A copper complex with 4 nuclei, in a field

An electron spin 1/2 has H = 200 Sᶻ + Σ A S·I (model values, MHz) with 1 × ⁶³Cu (I = 3/2, A = 40), 1 × ³¹P (I = 1/2, A = 15) and 2 × ³⁵Cl (I = 3/2, A = 8). Bound the lowest energy E at M = Sᶻ + Σ Iᶻ = −5/2, 1/2 and 7/2.

Bounds are rounded outwards (lower ones down, upper ones up), and the pieces' minima and the coefficients in Hψ/ψ are rounded down. Gains and percentages come from the printed bounds.

A star of bonds has no sign problem, so by Perron–Frobenius each group's total spin K is maximal in the lowest state, K = (3/2, 1/2, 3). Give each a piece A S·K + βSᶻ − μm, with m = Sᶻ + Kᶻ. These sum to H − μM if Σβ = 200 + 2μ, and then E ≥ μM + the sum of their minima. Their lower Breit–Rabi levels are −A/4 − μm − ½√(A²(K+½)² + 2Aβm + β²), or AK/2 ± β/2 − μm in the stretched states m = ±(K+½). With μ = 0, β = (133, 38, 29) gives E ≥ −103.179 − 24.177 − 28.387 = −155.743 at every M.

Barta's bound is E ≥ min Hψ/ψ for any ψ > 0, with the off-diagonal elements made negative. View a group as 2K qubits with n up, and take ψ = Π zⁿ. To the diagonal energy, flip-flops add −Σ|A|z(2K − n)/2 with the electron up, and −Σ|A|n/(2z) with it down.

M = −5/2. The basis state Sᶻ = −1/2, Kᶻ = (3/2, −1/2, −3) gives E ≤ −(200 + 40×3/2 − 15×1/2 − 8×3)/2 = −114.25. With μ = −16.2 the minima are:
  A = 40, β = 153.6, at m = 1: −10 + 16.2 − ½√(80² + 12288 + 153.6²) ≥ −96.612
  A = 15, β = −2, at m = −1 (stretched): 3.75 + 1 − 16.2 ≥ −11.450
  A = 8, β = 16, at m = −7/2 (stretched): 12 − 8 − 56.7 ≥ −52.700
So E ≥ −96.612 − 11.450 − 52.700 + 40.5 = −120.262. With z = (3.16, 0.398, 0.179), Hψ/ψ is at least:
  electron up, Σn = 2: −142.631 + 83.2n₁ + 10.485n₂ + 4.716n₃, least at (0, 0, 2): −133.199
  electron down, Σn = 3: −54.25 − 26.33n₁ − 26.345n₂ − 26.347n₃, least at (0, 0, 3): −133.291
So E ≥ −133.291 by Barta. Diagonalizing 12 states certifies [−120.1953, −120.1952], with ⟨Kᶻ⟩ ≈ (1.44, −0.48, −2.98).

M = 1/2. The basis state Sᶻ = −1/2, Kᶻ = (3/2, 1/2, −1) gives E ≤ −(200 + 40×3/2 + 15×1/2 − 8×1)/2 = −129.75. With μ = −4.1 the minima are:
  A = 40, β = 101, at m = 1: −10 + 4.1 − ½√(80² + 8080 + 101²) ≥ −84.451
  A = 15, β = 30.8, at m = 0: −3.75 − ½√(15² + 30.8²) ≥ −20.880
  A = 8, β = 60, at m = −1/2: −2 − 2.05 − ½√(28² − 480 + 60²) ≥ −35.291
So E ≥ −84.451 − 20.880 − 35.291 − 2.05 = −142.672. With z = (3.1, 3.1, 4.4), Hψ/ψ is at least:
  electron up, Σn = 5: −260.6 + 82n₁ + 30.75n₂ + 21.6n₃, least at (0, 0, 5): −152.6
  electron down, Σn = 6: −54.25 − 26.452n₁ − 9.92n₂ − 4.91n₃, least at (3, 1, 2): −153.346
So E ≥ −153.346 by Barta. Diagonalizing 16 states certifies [−135.8298, −135.8297], with ⟨Kᶻ⟩ ≈ (1.45, 0.47, −0.95).

M = 7/2. The basis state Sᶻ = −1/2, Kᶻ = (3/2, 1/2, 2) gives E ≤ −(200 + 40×3/2 + 15×1/2 + 8×2)/2 = −141.75. With μ = −3 the minima are:
  A = 40, β = 115, at m = 1: −10 + 3 − ½√(80² + 9200 + 115²) ≥ −91.890
  A = 15, β = 34, at m = 0: −3.75 − ½√(15² + 34²) ≥ −22.331
  A = 8, β = 45, at m = 3/2: −2 + 4.5 − ½√(28² + 1080 + 45²) ≥ −28.681
So E ≥ −91.890 − 22.331 − 28.681 − 10.5 = −153.402. With z = (6.4, 19, 36), Hψ/ψ is at least:
  electron up, Σn = 8: −1336.25 + 148n₁ + 150n₂ + 148n₃, least at (3, 0, 5): −152.25
  electron down, Σn = 9: −54.25 − 23.125n₁ − 7.895n₂ − 4.112n₃, least at (3, 1, 5): −152.08
So E ≥ −152.25 by Barta. Diagonalizing 8 states certifies [−147.1155, −147.1154], with ⟨Kᶻ⟩ ≈ (1.47, 0.49, 2.01).

Each bound's distance from the upper end of E's enclosure, relative to that end's gain below the basis state. The last two bounds optimize a log ψ that is quadratic in the n's:
M | gain | pieces | Barta | quadratic, lower | quadratic, upper
−5/2 | 5.9452 | 1.1% | 220% | −120.1962 (0.017%) | −120.1950 (<0.01%)
1/2 | 6.0797 | 113% | 288% | −137.19 (22%) | −135.8219 (0.13%)
7/2 | 5.3654 | 117% | 95.7% | −147.1155 (<0.01%) | −147.1154 (<0.01%)